Delsarte–Yudin bounds for 73 pure states on ℂP³ with the Riesz repulsion 1/√r

N = 73 pure states of a system with 4 levels act as classical particles. Unit vectors x and y have the distance r = √(1 − |⟨x,y⟩|²). The energy E sums 1/√r over all 2628 pairs, and E₀ is its minimum.

Bounds are rounded outwards (lower ones down, upper ones up). Gaps come from the printed bounds.

With t = |⟨x,y⟩|², a pair has f(t) = 1/(1 − t)^(1/4). The zonal polynomials of ℂP³ are P₁ = (4t − 1)/3, P₂ = (15t² − 10t + 1)/6, P₃ = (56t³ − 63t² + 18t − 1)/10, P₄ = (210t⁴ − 336t³ + 168t² − 28t + 1)/15, … By the addition theorem, each structure factor S_k = 1 + (2/73) Σ_pairs P_k(t) is a sum of squares. For h = Σ c_k P_k,
E = 2664.5 c₀ − 36.5 h(1) + Σ_pairs (f − h) + 36.5 Σ_(k≥1) c_k S_k,
so E₀ ≥ 2664.5 c₀ − 36.5 h(1) if h ≤ f and c₁, c₂, … ≥ 0.

Where should h touch f? The uniform moments are ⟨t^j⟩ = 1/4, 1/10, 1/20, 1/35, … If S₁ to S_m vanished, a particle's 72 partners would have Σ t^j = 73⟨t^j⟩ − 1 = 69/4, 63/10, 53/20, 38/35, … up to j = m. Rule m, the Gauss or Radau quadrature for these sums, puts w partners at each root t of a polynomial. As f's derivatives are nonnegative, its Hermite interpolant there is an h ≤ f. Each has c_k ≥ 0, and proves E₀ ≥ 36.5 Σ w f. The last column is the rule's own 1 + Σ w P_(m+1)(t), which no real configuration can make negative. All entries are calculated from the unrounded t and w.
m | polynomial | t (w) | f(t) | lower bound | S_(m+1)
1 | 96t − 23 | 0.240 (72) | 1.071 | 2814.2 | −5.4
2 | t(115t − 42) | 0 (24.77), 0.365 (47.23) | 1.000, 1.120 | 2835.43 | −2.0
3 | 285t² − 150t + 11 | 0.088 (40.85), 0.438 (31.15) | 1.023, 1.155 | 2839.103 | 0.92
At m = 4, the rule has a root outside (0, 1). Rule 3 has S₅ = 2.4, S₆ = −0.041, S₇ = 1.0, S₈ = 1.4, S₉ = 0.86.

For an explicit h of degree 3, round the nodes to 0.1, 0.1, 0.45, 0.45 (doubled where h is tangent). Calculated unrounded and shown to 6 decimals, f's divided differences are
order 0: 1.02669, 1.02669, 1.161206, 1.161206
order 1: 0.285192, 0.384332, 0.527821
order 2: 0.283257, 0.40997
order 3: 0.362037
h = 1.02669 + 0.285192(t − 0.1) + 0.283257(t − 0.1)² + 0.362037(t − 0.1)²(t − 0.45)
= 0.999374 + 0.264744t + 0.047933t² + 0.362037t³
= 1.088455 + 0.338893 P₁ + 0.18209 P₂ + 0.064649 P₃.
Here f − h = (t − 0.1)²(t − 0.45)² f⁽⁴⁾(ξ)/24 ≥ 0, h(1) = 1.67409 and E₀ ≥ 2839.08.

Rule 3 violates S₆ ≥ 0. Linear programs go further, with h ≤ f proved in interval arithmetic.
degree | k > 3 held at S_k ≈ 0 | nearest shells t (w) with w ≥ 0.01, uncertified | lower bound | next S_k ≤ −0.002 (k ≤ 16) | seconds
6 | 6 | 0 (0.49), 0.09 (40.47), 0.439 (31.04) | 2839.111 | – | 0.05

The best of 543 numerical descents has, numerically, 73 inequivalent sites, with t from 0.0003 to 0.554. Its verified energy gives 2839.111 ≤ E₀ ≤ 2839.538. Random positions average 2866.91, so the correlation energy (the amount that the upper bound saves) is 27.37. Relative to the correlation energy, the gap is 93% at degree 1, 15% at 2, 1.6% at 3 and 1.6% at 6.

Of the remaining gap of 0.427, Σ (f − h) supplies 63.2% (all shares are uncertified, and from unrounded values). Here the trial's pairs are assigned to the relaxed optimum's nearest shell in t:
r | partners, relaxed | partners, trial | share of gap
0.749 | 31.0 | 30.25 | 48.4%
0.954 | 40.5 | 33.51 | 13.7%
1.000 | 0.49 | 8.25 | 1.1%
The S_k supply 36.8%. Forbidding P_k at degree 6 adds the last column to the relative gap. A 0 means zero within the solvers' tolerance.
k | c_k | relaxed S_k | trial S_k | share of gap | loss
1 | 0.337 | 0 | 1.1×10⁻⁵ | under 0.1% | 621%
2 | 0.178 | 0 | 0.00072 | 1.1% | 84%
3 | 0.0586 | 0 | 0.013 | 6.4% | 12%
4 | 0 | 0.93 | 1.3 | 0% | 0
5 | 0 | 2.3 | 1.6 | 0% | 0
6 | 0.00532 | 0 | 0.64 | 29.3% | 0.029%

No slack term can exceed the gap, so a ground state has every r ≥ 0.24 (by interval bounds on the last f − h; the trial's least is 0.668) and S₁ ≤ 0.427/(36.5c₁) ≤ 0.035.